A pseudospin-7/2 Bose gas with collision energies 0, 6, 1, 2: bounds for all particle numbers

N bosons share the 8 states of a pseudospin f = 7/2, such as the lowest Landau level of a sphere with 7 vortices. With n_F the number of pairs of total spin F = 1, 3, 5, 7,
H = 6 n₃ + n₅ + 2 n₇.
Bound the ground-state energy E_N for every N, and the energy per pair e = lim 2E_N/N².

Bounds are rounded outwards (lower ones down, upper ones up). Gaps and percentages come from the printed numbers.

The energy per pair is linear in the fractions x_F of pairs with each F, and any condensate bounds it from above. In one Zeeman state the x_F are squared Clebsch–Gordan coefficients, and the energies are about 2 for |7/2⟩, 1.538 for |5/2⟩, 2.956 for |3/2⟩ and 2.127 for |1/2⟩. The lowest has x = (0, 0, 6/13, 7/13). Among all superpositions of two Zeeman states, the following have the two lowest interior minima. The state √p |5/2⟩ + √(1 − p) |−3/2⟩ has (20/13) p² + (1268/429) (1 − p)² + (5788/3003) p(1 − p), which is at most 1.410 at p = 0.776. The state √p |7/2⟩ + √(1 − p) |1/2⟩ has 2 p² + (6386/3003) (1 − p)² + (31/13) p(1 − p), which is at most 1.626 at p = 0.536. Varying all 8 amplitudes gives e ≤ 1.410, with x ≈ (0.099, 0.026, 0.495, 0.380).

For k = 1, …, 7, the rank-k multipole's square, N + 2 Σ R_k(F) n_F with the 6j symbol R_k(F) = 8{7/2 7/2 F; 7/2 7/2 k}, isn't negative. So G_k = Σ R_k(F) x_F ≥ −1/(N − 1), which tends to 0. Minimizing over the x_F under such conditions bounds e from below. Start from e ≥ 0 at x₁ = 1, and each time impose the violated one that gains most.
1. G₁ = (−59 x₁ − 39 x₃ − 3 x₅ + 49 x₇)/63 is −59/63 there. Imposing G₁ ≥ 0 gives e ≥ 1.057, at x₅ = 49/52 and x₇ = 3/52. In its place, G₃ (which was −0.62) would give 1.057, G₆ (which was −0.33) would give 0.729 and G₅ (which was −0.048) would give 0.116.
2. G₂ = (85 x₁ + 5 x₃ − 55 x₅ + 49 x₇)/105 is −7/15 there. Imposing G₂ ≥ 0 gives e ≥ 1.072, at x₁ = 7/36, x₅ = 7/13 and x₇ = 125/468.
3. G₃ = (−143 x₁ + 93 x₃ − 3 x₅ + 49 x₇)/231 is −7/99 there. Imposing G₃ ≥ 0 gives e ≥ 1.255, at x₁ = 7/60, x₅ = 133/260 and x₇ = 29/78.
All 7 now hold. As Σ x_F = 1,
6 x₃ + x₅ + 2 x₇ = 979/780 + (11/26) G₂ + (671/260) G₃ + (129/35) x₃,
so for every N, (979/780) N(N − 1) − (781/260) N ≤ 2E_N ≤ 1.410 N(N − 1).

Unrounded, the best condensate has G₁ ≈ 0.16, G₂ ≈ 0.00010, G₃ ≈ 0.023, G₄ ≈ 0.27, G₅ ≈ 0.18, G₆ ≈ 0.042, G₇ ≈ 0.091. With its energy rounded up to 1.410, the excess of 0.155 over 1.255 comes from the certificate's terms (multiplier times value in the unrounded state), led by (129/35)·0.0257 for x₃ (61%) and (671/260)·0.0232 for G₃ (39%).

Any q of the bosons have at least the q-particle ground energy, so that energy per pair also bounds e. It can be taken for the plain H, or after subtracting the best multiples of the G_k.
q | levels | e ≥, plain | e ≥, with G_k | gap | time
2 | 4 | 0.000 | 1.255 | 17% | <1 ms
3 | 10 | 0.793 | 1.255 | 17% | 50 ms
4 | 24 | 1.007 | 1.255 | 17% | 70 ms
6 | 94 | 1.178 | 1.284 | 14% | 0.2 s
8 | 289 | 1.245 | 1.303 | 12% | 0.4 s
Gaps are shares of 83/36 − 1.410, the gain over the mean pair energy. So 1.303 ≤ e ≤ 1.410, with the lower bound from the row q = 8, whose own certificate isn't printed. With the energy capped at that upper bound, the linear program proves that the optimal condensate has 0.050 ≤ x₁ ≤ 0.167 and a spin per boson, √(15.75 G₁), of 1.15 to 2.13.

At finite N, the bounds on E_N are:
N | ≥ (same certificate) | ≥ (linear program at this N) | ≤ (diagonalization) | ≤ (condensate)
6 | 9.8 | 12.4 | 17.7 | 21.2
8 | 23.1 | 25.2 | 34.9 | 39.5
9 | 31.6 | 33.1 | 45.7 | 50.8
12 | 64.8 | 64.8 | 86.3 | 93.1
16 | 126.5 | 126.5 | 160.3 | 169.2